Cluster expansion of a lattice gas on the centred rectangular lattice: how to share the energy among clusters

The infinite centred rectangular lattice consists of the integer points (x, y) with x + y even, with metric R² = x² + 2y². Each site has an occupation n = 0 or 1, and H = Σ V nᵢnⱼ + Σ W nᵢnⱼnₖ − Σ μ nᵢ, counting each pair once, with couplings labelled by symmetry class. W₁ acts on every image of the triangle (0,0), (2,0), (1,1) (2 per site). W₂ acts on every image of the triangle (0,0), (1,1), (0,2) (2 per site).

class | R² | example | pairs per site
1 | 3 | (0,0) to (1,1) | 2
3 | 8 | (0,0) to (0,2) | 1

Bound the ground-state energy per site, E₀, for (V₁, V₃, W₁, W₂, μ) = (4, 2, 1, 2, 17), (4, 2, −1, −1, 4) and (3, 2, −1, 1, 16).

With spatial averages θ = ⟨n⟩, P = ⟨nᵢnⱼ⟩ and T = ⟨nᵢnⱼnₖ⟩, the energy per site is E = 2V₁P₁ + V₃P₃ + 2W₁T₁ + 2W₂T₂ − μθ. If a cluster's energy ε averages to E over its symmetry images, then E₀ ≥ min ε. Equal shares divide each coefficient by the number of such terms in the cluster. Optimized shares, from a linear program, move weight between terms that are congruent under the lattice's symmetries. Consistent marginals also allow differences of congruent products that are not in H, which average to zero too. Every bound is checked exactly on all states. The clusters need not be nested, and a site's letter also stands for its value.

sites | cluster | terms in θ, P₁, P₃, T₁, T₂ | states up to symmetry
4 | a (1,−1), b (0,0), c (2,0), d (1,1) | 4, 4, 1, 2, 2 | 9
5 | a (0,0), b (2,0), c (1,1), d (0,2), e (2,2) | 5, 4, 2, 2, 2 | 14
7 | a (1,−1), b (0,0), c (2,0), d (1,1), e (0,2), f (2,2), g (1,3) | 7, 8, 4, 4, 6 | 48
9 | a (1,−1), b (0,0), c (2,0), d (−1,1), e (1,1), f (3,1), g (0,2), k (2,2), l (1,3) | 9, 12, 4, 8, 8 | 168
12 | a (0,−2), b (2,−2), c (−1,−1), d (1,−1), e (3,−1), f (0,0), g (2,0), k (−1,1), l (1,1), m (3,1), o (0,2), p (2,2) | 12, 16, 7, 12, 12 | 1104

The 4-site cluster can be checked by hand. The table below lists its states up to symmetry, with their sums of the terms in θ, P₁, P₃, T₁, T₂, and their energies.
For (4, 2, 1, 2, 17), equal shares for (θ, P₁, P₃, T₁, T₂) are (−17/4, 2, 2, 1, 2), which gives ε₁ ≥ −17/2. Adding −(1/2)(a + d) + (1/2)(b + c), which averages to 0, gives ε₁′ ≥ −15/2.
For (4, 2, −1, −1, 4), equal shares are (−1, 2, 2, −1, −1), which gives ε₂ ≥ −2. Adding −(1/3)(a + d) + (1/3)(b + c), which averages to 0, gives ε₂′ ≥ −4/3.
For (3, 2, −1, 1, 16), equal shares are (−4, 3/2, 2, −1, 1), which gives ε₃ ≥ −10. Adding −(4/3)(a + d) + (4/3)(b + c), which averages to 0, gives ε₃′ ≥ −26/3.

abcd | sums of its terms | 4ε₁ | 4ε₁′ | ε₂ | 3ε₂′ | 2ε₃ | 6ε₃′
0000 | 0, 0, 0, 0, 0 | 0 | 0 | 0 | 0 | 0 | 0
0001 | 1, 0, 0, 0, 0 | −17 | −19 | −1 | −4 | −8 | −32
0010 | 1, 0, 0, 0, 0 | −17 | −15 | −1 | −2 | −8 | −16
0011 | 2, 1, 0, 0, 0 | −26 | −26 | 0 | 0 | −13 | −39
0110 | 2, 0, 0, 0, 0 | −34 | −30 | −2 | −4 | −16 | −32
0111 | 3, 2, 0, 1, 0 | −31 | −29 | 0 | 1 | −20 | −52
1001 | 2, 0, 1, 0, 0 | −26 | −30 | 0 | −2 | −12 | −52
1011 | 3, 2, 1, 0, 1 | −19 | −21 | 2 | 5 | −12 | −44
1111 | 4, 4, 1, 2, 2 | −4 | −4 | 2 | 6 | −16 | −48

For (4, 2, 1, 2, 17), take particles only where x ≡ 0 mod 2 (2-site cell). Its moments (θ, P₁, P₃, T₁, T₂) are (1/2, 0, 1/2, 0, 0), so E₀ ≤ −15/2. The table gives a lowest state of each cluster under equal shares, and its lower bounds. Gaps, in brackets, are relative to the ordering energy (a uniformly random configuration’s energy minus this one’s), −21/4 + 15/2 = 9/4. Consistent marginals gain nothing over optimized shares on these clusters.

sites | lowest state | equal | optimized
4 | 0110 | −17/2 (44%) | −15/2
5 | 11011 | −58/5 (182%) | −8 (22%)
7 | 0110110 | −61/7 (54%) | −15/2
9 | 101101101 | −26/3 (52%) | −15/2
12 | 111010010111 | −184/21 (56%) | −15/2

So E₀ = −15/2. On 4 sites equal shares pick 0110, which, averaged over the cluster's symmetries, gives ⟨b⟩ = 1 but ⟨a⟩ = 0, although these are congruent.

For (4, 2, −1, −1, 4), take particles only where y ≡ 0 mod 3 (3-site cell). Its moments are (1/3, 0, 0, 0, 0), so E₀ ≤ −4/3. Gaps, in brackets, are relative to the ordering energy, 4/3. Consistent marginals gain nothing over optimized shares on these clusters.

sites | lowest state | equal | optimized
4 | 0110 | −2 (50%) | −4/3
5 | 00011 | −8/5 (20%) | −4/3
7 | 0110001 | −12/7 (29%) | −4/3
9 | 100101001 | −16/9 (33%) | −4/3
12 | 001110000011 | −5/3 (25%) | −4/3

So E₀ = −4/3.

For (3, 2, −1, 1, 16), take vacancies only where y ≡ 0 mod 3 (3-site cell). Its moments are (2/3, 1/3, 1/3, 1/3, 0), so E₀ ≤ −26/3. Gaps, in brackets, are relative to the ordering energy, −6 + 26/3 = 8/3. Consistent marginals gain nothing over optimized shares on these clusters.

sites | lowest state | equal | optimized
4 | 0111 | −10 (50%) | −26/3
5 | 11011 | −54/5 (80%) | −26/3
7 | 1110111 | −75/7 (77%) | −26/3
9 | 111101111 | −83/9 (21%) | −26/3
12 | 111110011111 | −220/21 (68%) | −26/3

So E₀ = −26/3.

The linear programs for the two largest clusters took 0.08 s on 9 sites and 0.6 s on 12 sites.